Charge transfer with three strictly correlated electrons on 6 sites of a kagome lattice

A finite lattice model has three electrons, at most one per site. Along two unit vectors at 60°, the sites are A (1,0), B (1,1), C (2,1), D (1,2), E (0,3), F (1,3):

  A
   B C
    D
   E F

The Coulomb pair energy 60/r is rounded to w = 60, 35, 30, 23, 20 at squared distances r² = 1, 3, 4, 7, 9. For 0 ≤ x ≤ 0.8 the mean occupations are ρ = A 0.2 + x, B 0.7, C 1 − x, D 0.5, E 0.2, F 0.4. A plan is a mixture of configurations (lists of occupied sites) with these means, and V(x) is the least mean repulsion of any plan.

The pair energies are
   B  C  D  E  F
A 60 35 30 23 20
B    60 60 35 30
C       60 30 35
D          60 60
E             60

Lower bounds. For a potential u on the sites, let c be the least of repulsion minus summed u over the 20 configurations. Averaging over a plan gives V(x) ≥ c + Σ u_i ρ_i(x), a line of slope u_A − u_C. Each u below is optimal at the stated x, and a configuration that attains c is in brackets.
1. At x = 0, u = (0, 55, 55, 80, 25, 25) has c = 125 − 135 = −10 (ACD) and Σuρ = 148.5 − 55x, so V ≥ 138.5 − 55x.
2. At x = 0.8, u = (3, 40, 15, 40, 3, 0) has c = 150 − 83 = 67 (ABD) and Σuρ = 64.2 − 12x, so V ≥ 131.2 − 12x.
3. Lines 1 and 2 cross at x ≈ 0.17, where u = (0, 55, 30, 55, 0, 0) has c = 150 − 110 = 40 (ABD) and Σuρ = 96 − 30x, so V ≥ 136 − 30x.
4. Lines 2 and 3 cross at x ≈ 0.27, where u = (0, 40, 15, 40, 0, 0) has c = 150 − 80 = 70 (ABD) and Σuρ = 63 − 15x, so V ≥ 133 − 15x.

Upper bounds. At both ends, and wherever the highest line changes, a plan attains it:
x = 0: 0.4 BCF + 0.2 ACD + 0.2 BCD + 0.1 BCE + 0.1 CDE costs 0.4·125 + 0.2·125 + 0.2·180 + 0.1·125 + 0.1·150 = 138.5.
Lines 1 and 3, x = 2.5/25 = 0.1: 0.3 ACD + 0.3 BCF + 0.2 BCE + 0.1 BCD + 0.1 BDF costs 0.3·125 + 0.3·125 + 0.2·125 + 0.1·180 + 0.1·150 = 133.
Lines 3 and 4, x = 3/15 = 0.2: 0.3 ACD + 0.3 BCF + 0.2 BCE + 0.1 ABD + 0.1 BDF costs 0.3·125 + 0.3·125 + 0.2·125 + 0.1·150 + 0.1·150 = 130.
Lines 4 and 2, x = 1.8/3 = 0.6: 0.3 ABF + 0.2 ABD + 0.2 ACD + 0.2 BCE + 0.1 ADF costs 0.3·110 + 0.2·150 + 0.2·125 + 0.2·125 + 0.1·110 = 124.
x = 0.8: 0.4 ABF + 0.3 ABD + 0.1 ACD + 0.1 ACE + 0.1 ADE costs 0.4·110 + 0.3·150 + 0.1·125 + 0.1·88 + 0.1·113 = 121.6.
Mixing neighbouring plans attains it in between, so V is exact throughout. Its greatest sag below its end-to-end chord is 4.28, and relative to that the largest gap was 41% with 2 lines and 23% with 3.

At a kink two potentials are optimal, so their difference stops a combination of counts n from fluctuating:
x | slope | in every optimal plan
0.1 | −55 → −30 | n(AB) = 1
0.2 | −30 → −15 | n(AEF) = 1
0.6 | −15 → −12 | n(AE) = 1
For any bias b between −55 and −30, V(x) − bx is least at x = 0.1.